Blume–Emery–Griffiths model on the pyrochlore lattice, with J₁, K₁ and D

The infinite pyrochlore lattice has sites (0,0,0), (1,1,0), (1,0,1), (0,1,1), repeated with periods (2,2,0), (2,0,2) and (0,2,2), with metric R² = x² + y² + z². Each site has a spin S = 0 or ±1, and H = Σ J SᵢSⱼ + Σ K Sᵢ²Sⱼ² + Σ D Sᵢ², counting each pair once, with couplings labelled by symmetry class.

class | R² | example | pairs per site
1 | 2 | (0,0,0) to (1,1,0) | 3

Bound the ground-state energy per site, E₀, for (J₁, K₁, D) = (2, 2, −1), (−3, 2, 1), (−1, 1, 1) and (2, −1, 1).

With spatial averages Q = ⟨S²⟩, C = ⟨SᵢSⱼ⟩ and X = ⟨Sᵢ²Sⱼ²⟩, the energy per site is E = 3J₁C₁ + 3K₁X₁ + DQ. An inequality that holds in every state of a small cluster can be averaged over all the cluster's symmetry images. That makes it a linear constraint on these moments in any configuration, periodic or not. Below, a, b, c, … are the values on a cluster's sites, in order, and brackets give the classes of their pairs. Each step adds a constraint that the last optimum violates, and minimizes E again. The steps were picked from a wider search, with the final certificate known.

For (2, 2, −1), E = −Q + 6C₁ + 6X₁. Term by term, E ≥ −7 at the moments (Q, C₁, X₁) = (1, −1, 0).
On the pair a (0,0,0), b (1,1,0) [in class 1], ab + a²b² ≥ 0 in all 3² states, so L₁ = C₁ + X₁ ≥ 0. It was −1 at the last optimum; now linear programming gives E ≥ −1 at (1, −1, 1).
On the equilateral triangle a (0,0,0), b (1,1,0), c (1,0,1) [all pairs in class 1], 2a² + 2b² + 2c² + 3ab + 3ac + 3bc − a²b² − a²c² − b²c² ≥ 0 in all 3³ states, so L₂ = 2Q + 3C₁ − X₁ ≥ 0. It was −2, but (1, −1/2, 1/2) still reaches −1.
On the sites of L₁, −a² − b² + a²b² ≥ −1 in all 3² states, so L₃ = 1 − 2Q + X₁ ≥ 0. It was −1/2; now E ≥ −2/3 at (2/3, −1/3, 1/3).
On the regular tetrahedron a (0,0,0), b (1,1,0), c (1,0,1), d (0,1,1), add these lines, whose means follow the arrows:
  −2(a² + b² + c² + d²) → −8Q
  ab + ac + ad + bc + bd + cd → 6C₁
  a²b² + a²c² + a²d² + b²c² + b²d² + c²d² → 6X₁
Over 3⁴ states the least sum is −4, so L₄ = 2 − 4Q + 3C₁ + 3X₁ ≥ 0. It was −2/3; now E ≥ −1/2 at (1/2, −1/4, 1/4).
The certificate is E + 1/2 = (21/4)L₁ + (1/4)L₄, in which no term is negative. From above, a search of periodic cells suggests S = −1 at (0,1,1); S = +1 at (1,0,1); otherwise S = 0, with periods (2,2,0), (2,0,2), (0,2,2) (4-site cell). Per cell SᵢSⱼ sums to −2 over 12 pairs, and the moments are (1/2, −1/6, 1/6), so E₀ = −1/2.
Relative to the ordering energy (a uniformly random configuration’s energy minus this one’s), 2 + 1/2 = 5/2, the gap went 260%, 20%, 20%, 6.7%, 0, and dropping one constraint reopens it to 47% (L₁) or 6.7% (L₄).

For (−3, 2, 1), E = Q − 9C₁ + 6X₁. With L₁ to L₄, E ≥ −9 at (0, 1, 0).
On the sites of L₁, the integer N = a−b has ⟨N⟩ = 0 and ⟨N²⟩ = 2Q − 2C₁, so N(N−1) ≥ 0 gives L₅ = Q − C₁ ≥ 0. It was −1; now E ≥ −4 at (1/2, 1/2, 0).
On the sites of L₁, −ab + a²b² ≥ 0 in all 3² states, so L₆ = −C₁ + X₁ ≥ 0. It was −1/2; now E ≥ −2 at (1, 1, 1).
The certificate is E + 2 = L₅ + 6L₆ + 2(1 − C₁). Take S = −1 everywhere. Per cell SᵢSⱼ sums to 12 over 12 pairs, which matches the optimum, so E₀ = −2.
Relative to the ordering energy, 10/3 + 2 = 16/3, the gap went 131%, 38%, 0, and dropping one constraint reopens it to 19% (L₅) or 38% (L₆). For general couplings the multipliers are D on L₅, 3K₁ on L₆ and −3J₁ − 3K₁ − D on (1 − C₁). Varying D alone, the proof holds for 0 ≤ D ≤ 3. Above 3 the structure is beaten by S = 0 everywhere, with moments (0, 0, 0).

For (−1, 1, 1), E = Q − 3C₁ + 3X₁. With L₁ to L₆, E ≥ 0 at (0, 0, 0).
The certificate is E = L₅ + 2L₆ + X₁. Take S = 0 everywhere. Per cell SᵢSⱼ sums to 0 over 12 pairs, which matches the optimum, so E₀ = 0.
Relative to the ordering energy, 2, dropping one constraint reopens the gap to 50% (L₆). Dropping just L₅ costs nothing. As Q = L₅ − L₆ + X₁, and Q ≥ 0 always, any configuration within ε of E₀ has 0 ≤ Q ≤ ε.

For (2, −1, 1), E = Q + 6C₁ − 3X₁. With L₁ to L₆, E ≥ −4 at (1, −1/3, 1).
The certificate is E + 4 = 2L₂ + 3(1 − Q) + (1 − X₁). Take S = −1 where x ≡ 1 mod 2; otherwise S = +1 (4-site cell). Per cell SᵢSⱼ sums to −4 over 12 pairs, which matches the optimum, so E₀ = −4.
Relative to the ordering energy, −2/3 + 4 = 10/3, dropping one constraint reopens the gap to 150% (L₂). For general couplings the multipliers are J₁ on L₂, 2J₁ − D on (1 − Q) and −J₁ − 3K₁ on (1 − X₁). Varying D alone, the proof holds for D ≤ 4.

The searches whose results were kept took 0.3 s.